Josephson array at offset charge 1/5 on the triangular lattice: moment bootstrap

On the infinite triangular lattice, each site has a phase θ and an integer charge n = −i∂/∂θ. A site has 6 neighbours. With ν = n − 1/5 and θ_ij = θ_i − θ_j,
H = ½ Σ ν_i² − ¼ Σ_⟨ij⟩ cos θ_ij.
Bound the ground-state energy per site, e.

Bounds and proved ranges are rounded outwards (lower ends down, upper ends up). Gaps come from the rounded bounds.

A first lower bound is an uncertainty relation. Let C + iS = ¼ Σ_j exp i(θ − θ_j) around a site, so that C² + S² ≤ 9/4. For A = ν − i(1/2)S, A†A ≥ 0 reads ν² ≥ ½C − ¼S². A site's energy is at least ½ν² − ½C ≥ (1/8)C² − ¼C − 9/32, so e ≥ −13/32. Using instead ν² ≥ 0.04 and C ≤ 3/2 gives −0.73.

Trial states give the upper bounds −0.2051 from a mean-field product with ⟨n⟩ = 0.19 and |⟨exp iθ⟩| = 0.76; −0.2103 from a product of clusters of 4 sites.

The bootstrap works with the moments of a large periodic lattice's ground state, which stays a ground state when averaged over the space group, complex conjugation and the global phase. Let 1 be a neighbour of site 0, with a prime for another such neighbour, and average over the choices. Products are Weyl-ordered. Then
e = ½⟨ν²⟩ − ¾⟨cos(θ₀ − θ₁)⟩.
Minimizing this under constraints that the ground state obeys gives a lower bound. For any operators O, the matrix ⟨O†O′⟩ is positive (positivity), and ⟨[H, O]⟩ = 0 (stationarity). As no O can lower the energy, the matrix G(O, O′) = ½⟨O†[H, O′] + O′†[H, O]⟩ is positive too (stability). For example,
⟨[H, ν₀ exp i(θ₀ − θ₁)]⟩ = −1/8 − (5/8)⟨cos(θ₁ − θ₁′)⟩ − ⟨ν₀ν₁ cos(θ₀ − θ₁)⟩ + ⟨ν₀² cos(θ₀ − θ₁)⟩ + (1/8)⟨cos(2θ₀ − 2θ₁)⟩ + (5/8)⟨cos(2θ₀ − θ₁ − θ₁′)⟩ = 0
G(exp(iθ), exp(iθ)) = 1/2 + ⟨ν⟩
G(exp(−iθ), exp(−iθ)) = 1/2 − ⟨ν⟩
G(exp i(θ₀ − θ₁), exp i(θ₀ − θ₁)) = 1

The first rung is positivity for the operators 1, ν₀, and ν_j and exp ±iθ_0j for the 6 neighbours j of site 0. Later rungs add stationarity and stability, which grow with the moments in use, and these groups of operators (not counting any that the first rung has):
phases (19 operators): exp iθ within two steps
far (60 operators): ν and exp iθ_ij on bonds with an end within one step
two-step (54 operators): exp iθ_ik for two-step paths ijk that contain site 0
doubles (12 operators): exp 2iθ_ij on bonds at site 0
kicks (76 operators): exp iθ_i times 1, ν_i, ν_j or exp iθ_ij, and adjoints, on the same bonds
currents (24 operators): ν_i exp ±iθ_ij there
integers: ⟨O†N(N − 1)O′⟩ is positive for phase factors O, as N = n₀ or n₀ + n_j is a whole number
Each dual certificate is checked in interval arithmetic. Its residual is controlled by a priori bounds from ⟨ν²⟩ ≤ 1.6, which holds because e is at most the energy of n = 0.

Each row keeps the earlier constraints. Where there was a choice, the first column shows the gap that each candidate would leave, and the best was taken. Gaps to −0.2103 are relative to the best trial state's gain over the state n = 0, which is 0.02 + 0.2103 = 0.2303.
gap if added | added | moments | largest matrix | e ≥ | gap | seconds (other candidates excluded)
– | first rung | 16 | 20 | −0.3200 | 48% | 0.02
phases 48%, far 43%, two-step 38%, doubles 31%, kicks 23%, currents 24%, integers 48%, stationarity 48%, stability 48% | kicks | 56 | 38 | −0.2644 | 23% | 0.07
phases 23%, far 22%, two-step 23%, doubles 23%, currents 23%, integers 23%, stationarity 23%, stability 23% | far | 103 | 80 | −0.2600 | 22% | 0.1
phases 22%, two-step 21%, doubles 21%, currents 19%, integers 22%, stationarity 20%, stability 22% | currents | 154 | 104 | −0.2535 | 19% | 0.3
phases 19%, two-step 17%, doubles 16%, integers 18%, stationarity 17%, stability 19% | doubles | 185 | 116 | −0.2474 | 16% | 0.3
phases 16%, two-step 15%, integers 16%, stationarity 16%, stability 16% | two-step | 304 | 158 | −0.2445 | 15% | 1
phases 15%, integers 15%, stationarity 15%, stability 15% | integers | 666 | 158 | −0.2437 | 15% | 1
phases 15%, stationarity 14%, stability 15% | stationarity | 666 | 158 | −0.2431 | 14% | 2
phases 14%, stability 14% | phases | 666 | 158 | −0.2431 | 14% | 2
– | stability | 726 | 158 | −0.2431 | 14% | 2
The last rung has 33 stationarity equations. Its gap is 19% without currents, 16% without far, 15% without two-step, 15% without doubles, 15% without integers, 15% without stationarity and still 14% without any one of kicks, phases or stability.

Some optimal moments of the first and last rungs follow. They are uncertified, and quantities at an optimum use their unrounded values. Extremizing a moment on the last rung, with the energy held below the best trial state's, proves a range for it. A dash marks a first-rung moment that isn't in e.
moment | first rung | last rung | proved range
⟨ν⟩ | – | −0.02 | −0.14 to 0.16
⟨ν²⟩ | 0.30 | 0.42 | 0.32 to 0.56
⟨cos(θ₀ − θ₁)⟩ | 0.63 | 0.60 | 0.49 to 0.65
⟨ν₀ν₁⟩ | – | −0.05 | −0.11 to 0.02
⟨cos(2θ₀ − 2θ₁)⟩ | – | 0.13 | 0.05 to 0.17
The mean charge ⟨n⟩ = ⟨ν⟩ + 1/5 is strictly between 0 and 1, which excludes a Mott insulator of integer filling. In all, −0.2431 ≤ e ≤ −0.2103. Fitted to the last rung's moments, the operator A ≈ ν₀ + 0.017 − 0.24i Σ_j sin θ_0j + 0.034i Σ_j sin 2θ_0j has ⟨A†A⟩ = 0.0055 before rounding, against 0.42 for its first term alone, so its square is a nearly tight constraint.

With kicks, far, currents, doubles and two-step added, at other Josephson couplings:
factor | e ≥ | trial state's e | ⟨ν⟩
1/4 | −0.009 | 0.015 | −0.22 to 0.22
1/2 | −0.057 | −0.021 | −0.27 to 0.27
2 | −0.742 | −0.707 | −0.27 to 0.27
4 | −1.893 | −1.843 | −0.32 to 0.32